Six strictly correlated electrons in a power-law dot

In the continuous plane, six electrons have a density ρ ∝ (1 + r²/4)⁻⁵. Pairs at distance d repel with w = 1/d. V is the least mean repulsion of any plan, a joint distribution of the 6 positions with density ρ.

Bounds on V and on integrals are rounded outwards (lower ones down, upper ones up), and percentages come from the printed numbers unless stated otherwise. The tangent's constant term is rounded down.

For a closed-form bound, project each position stereographically to a unit vector X in three dimensions, with r = 0.79 on the equator. Then 1/d = cc′/|X − X′| for c² = 1.58/(0.6241 + r²). By its tangent in |X − X′|² near 1.55², 1/|X − X′| is at least 0.6991 + 0.2685 X·X′. The pair sums are squares of Σc and ΣcX less self-terms, and a mean square is at least the squared mean. With ∫ρc ≥ 6.372, ∫ρc² ≤ 7.316 and |∫ρcX| ≥ 0.65, this gives V ≥ ½[0.6991(6.372² − 7.316) + 0.2685(0.65² − 7.316)] ≥ 10.7.

Upper bounds. The mean number N(r) within r is 1, 2, … at r = 0.432, 0.653, 0.870, 1.12, 1.50. Cut ρ into 2400 thin annuli of equal weight, deal them into 400 equally likely configurations, optimize each one's angles and rotate it at random. Placing electrons at N(r) = t, 1 + t, 2 + t, … for 0 < t < 1 gives V ≤ 11.2413, the zigzag t, 2 − t, 2 + t, 4 − t, 4 + t, … gives 11.1355, and annealing the deal gives 11.1091 (4 s).

Lower bounds. Suppose w ≥ g = u(r) + u(r′) + Σ_{l≤L} K_l(r, r′) cos lθ at all radii and mutual angles θ, where each kernel K_l is positive semidefinite. Summed over all pairs and self-pairs, its term is a sum of squared multipole moments, which average at least those of ρ (zero for l > 0). So V ≥ 5∫ρu + ½∬ρρK₀ − ½Σ∫ρK_l(r, r). A semidefinite program finds g in 18 radial splines, and interval arithmetic checks it everywhere, lowering it slightly where needed. Gaps to the best plan are relative to its repulsion:
L | unknowns | V ≥ | gap | time | g at r = r′ = 0.87
0 | 171 | 8.9350 | 20% | 4 s | 0.575
1 | 342 | 10.7312 | 3.4% | 6 s | 0.800 + 0.292 cos θ
2 | 513 | 11.0812 | 0.25% | 8 s | 0.912 + 0.438 cos θ + 0.101 cos 2θ
3 | 684 | 11.1018 | 0.066% | 7 s | 0.955 + 0.499 cos θ + 0.144 cos 2θ + 0.025 cos 3θ
4 | 855 | 11.1019 | 0.065% | 13 s | 0.955 + 0.499 cos θ + 0.143 cos 2θ + 0.025 cos 3θ
Terms of g under 0.0005 in size are left out.

So 11.1019 ≤ V ≤ 11.1091. What follows is uncertified. In the best plan, multipole fluctuations account for 12% of the unrounded gap (l = 0), 14% (l = 1) and 8% (l = 2). The rest is any other l, w − g on the plan's pairs, and discretization.

The bound's derivative approximates the Kantorovich potential v = δV/δρ; a trap −v would balance the repulsion. The last three columns are averages over the best plan, for an electron at r and for the count within r:
r | N(r) | ρ | v − v(2.3) | r² × outward force | distance to nearest neighbour | count's variance
0.18 | 0.19 | 1.8 | 3.91 | 0.03 | 0.83 | 0.15
0.33 | 0.61 | 1.7 | 3.68 | 0.20 | 0.81 | 0.24
0.46 | 1.12 | 1.5 | 3.41 | 0.48 | 0.83 | 0.22
0.58 | 1.66 | 1.3 | 3.11 | 0.85 | 0.84 | 0.53
0.7 | 2.22 | 1.1 | 2.79 | 1.28 | 0.84 | 0.52
0.81 | 2.73 | 0.89 | 2.49 | 1.73 | 0.89 | 0.24
0.93 | 3.26 | 0.72 | 2.18 | 2.22 | 0.92 | 0.28
1.1 | 3.92 | 0.51 | 1.77 | 2.81 | 0.97 | 0.60
1.2 | 4.25 | 0.41 | 1.55 | 3.12 | 1.0 | 0.58
1.4 | 4.78 | 0.26 | 1.15 | 3.61 | 1.2 | 0.21
1.8 | 5.44 | 0.098 | 0.534 | 4.29 | 1.4 | 0.25
2.3 | 5.79 | 0.028 | 0 | 4.68 | 1.9 | 0.16

How closely the rounded series for g follow w at r = r′ = 0.87:
θ | w | L = 1 | L = 2 | L = 4
15° | 4.403 | 1.082 | 1.423 | 1.579
30° | 2.221 | 1.053 | 1.342 | 1.459
45° | 1.502 | 1.006 | 1.222 | 1.290
60° | 1.149 | 0.946 | 1.081 | 1.108
75° | 0.944 | 0.876 | 0.938 | 0.943
90° | 0.813 | 0.800 | 0.811 | 0.812
105° | 0.724 | 0.724 | 0.711 | 0.720
120° | 0.664 | 0.654 | 0.643 | 0.659
150° | 0.595 | 0.547 | 0.583 | 0.594
180° | 0.575 | 0.508 | 0.575 | 0.574

Each program's dual is a relaxed pair distribution. In any plan 6 + 2⟨Σ_{i<j} cos lθ⟩ is a mean square, but these distributions need to keep it nonnegative only for l ≤ L:
l | L = 1 | L = 2 | L = 4 | plan
1 | 0.5 | 0.2 | 0.1 | 0.009
2 | −17 | 1.8 | 2.0 | 2.4
3 | 21 | −6 | 0.3 | 0.02
4 | 19 | 23 | 12 | 12
5 | −9 | −1.1 | 6 | 0.3
6 | 4 | 10 | 6 | 12

Some of the plan's configurations, as radii and angles from the outermost, with their repulsion before rounding:
2.7 at 0°, 1.0 at 135°, 1.0 at 226°, 0.75 at 48°, 0.75 at 313°, 0.13 at 180°: repulsion 10.8
2.2 at 0°, 1.2 at 153°, 0.97 at 247°, 0.78 at 67°, 0.60 at 331°, 0.23 at 174°: repulsion 11.0
1.8 at 0°, 1.2 at 131°, 1.2 at 232°, 0.63 at 53°, 0.61 at 309°, 0.30 at 180°: repulsion 11.2
1.6 at 0°, 1.3 at 131°, 1.2 at 236°, 0.60 at 57°, 0.56 at 309°, 0.36 at 179°: repulsion 11.3
1.6 at 0°, 1.6 at 176°, 0.89 at 268°, 0.85 at 88°, 0.41 at 356°, 0.38 at 180°: repulsion 11.2